Free energy of the three-colouring problem on the square lattice with two types of bond

The infinite square lattice has a site at each integer (x,y). Sites that differ by (1,0) share a bond of type 1, and those that differ by (0,1) share a bond of type 2. Each site has one of the colours a, b, c, and δᵢⱼ is 1 for equal colours and 0 otherwise. The Boltzmann weight has a factor (1 − δᵢⱼ) for each bond of type 1 and 10^δᵢⱼ for each bond of type 2. Bound κ = lim Z^(1/N), where Z sums these weights on a rectangle of N sites with free boundaries. The free energy per site is −kT ln κ.

Bounds are rounded outwards (lower ones down, upper ones up). Gaps and percentages come from the printed numbers.

Let λₙ and μₙ be the growth factors of Z per row on an open strip and on a cylinder, with rows of n sites along x. Building Z column by column instead uses a matrix S that is symmetric, because the weights are mirror symmetric. Rayleigh's principle for S, with half of a strip as trial vector, gives κ^(n−m) ≥ λₙ/λₘ for odd m < n, and tr Sⁿ gives κⁿ ≤ μₙ for even n (Calkin–Wilf).

Each growth factor is the top eigenvalue of a transfer matrix T. Rows equivalent under spatial symmetry or any permutation of the states form one class. Entry (i, j) sums the weights of all rows of class j that can follow one of class i. Rows that are forbidden, or that nothing can follow, are left out.

Strip of 1, on a alone: λ₁ = 12.
Strip of 2, on ab alone: λ₂ = 123. Closing it changes nothing, so μ₂ = λ₂.
Strip of 3, on aba, abc: T = [1113 222; 222 1032], so λ₃ = (2145 + 3√22633)/2 ≈ 1298.2.
Cylinder of 3, on abc alone: μ₃ = 1032.
Strip of 4, on abab, abac, abca: T = [10203 4044 321; 2022 10524 1131; 321 2262 10122] maps (48, 40, 29) to (660813, 550815, 399426), so 660813/48 ≤ λ₄ ≤ 399426/29. Numerically, λ₄ ≈ 13770.
Cylinder of 4, on abab, abac: T = [10203 4044; 2022 10524], so μ₄ = (20727 + 9√405073)/2 ≈ 13228.
Strip of 5, on ababa, ababc, abaca, abacb, abcab, abcba: T = [101103 22224 20022 4242 420 11112; 11112 111243 2202 12342 1311 11031; 20022 4404 101022 20442 1230 2202; 2121 12342 10221 101523 11031 1311; 420 2622 1230 22062 100212 2040; 11112 22062 2202 2622 2040 100212] maps (47, 38, 39, 27, 18, 34) to (6877113, 5567262, 5697186, 3951555, 2636196, 4961220), so 4961220/34 ≤ λ₅ ≤ 5567262/38. Numerically, λ₅ ≈ 146301.

Each eigenvalue lies between a Rayleigh quotient and the largest ratio (Tv)ᵢ/vᵢ of a positive vector (Collatz–Wielandt), and what follows uses those enclosures unrounded, or the exact values. The table takes the best m, and gives the least gap so far in ln κ over the estimated entropy, Δ ≈ 0.21 per site.
n | m | κ ≥ | κ ≤ | gap/Δ | time
2 | 1 | 10.2500 | 11.0906 | 38% | <0.01 s
3 | 1 | 10.4009 | – | 31% | <0.01 s
4 | 3 | 10.6069 | 10.7244 | 5.2% | <0.01 s
5 | 3 | 10.6159 | – | 4.8% | <0.01 s
6 | 5 | 10.6323 | 10.6783 | 2.1% | 0.01 s
7 | 5 | 10.6343 | – | 2.0% | 0.01 s
8 | 7 | 10.6386 | 10.6633 | 1.1% | 0.09 s
9 | 7 | 10.6393 | – | 1.1% | 0.09 s
10 | 9 | 10.6411 | 10.6565 | 0.69% | 1 s
11 | 9 | 10.6414 | – | 0.68% | 2 s
12 | 11 | 10.6423 | 10.6529 | 0.47% | 18 s

Parity matters here: μ₃^(1/3) = 10.106 is below κ. Strips and cylinders with rows along y give 10.60 ≤ κ ≤ 11.09 up to n = 8.

Altogether 2.36483 ≤ ln κ ≤ 2.36584. Averaging each interaction independently, like Pauling, gives κ ≈ 3 × 2/3 × 4 = 8.0000, whose logarithm lies 136% of Δ below the lower bound.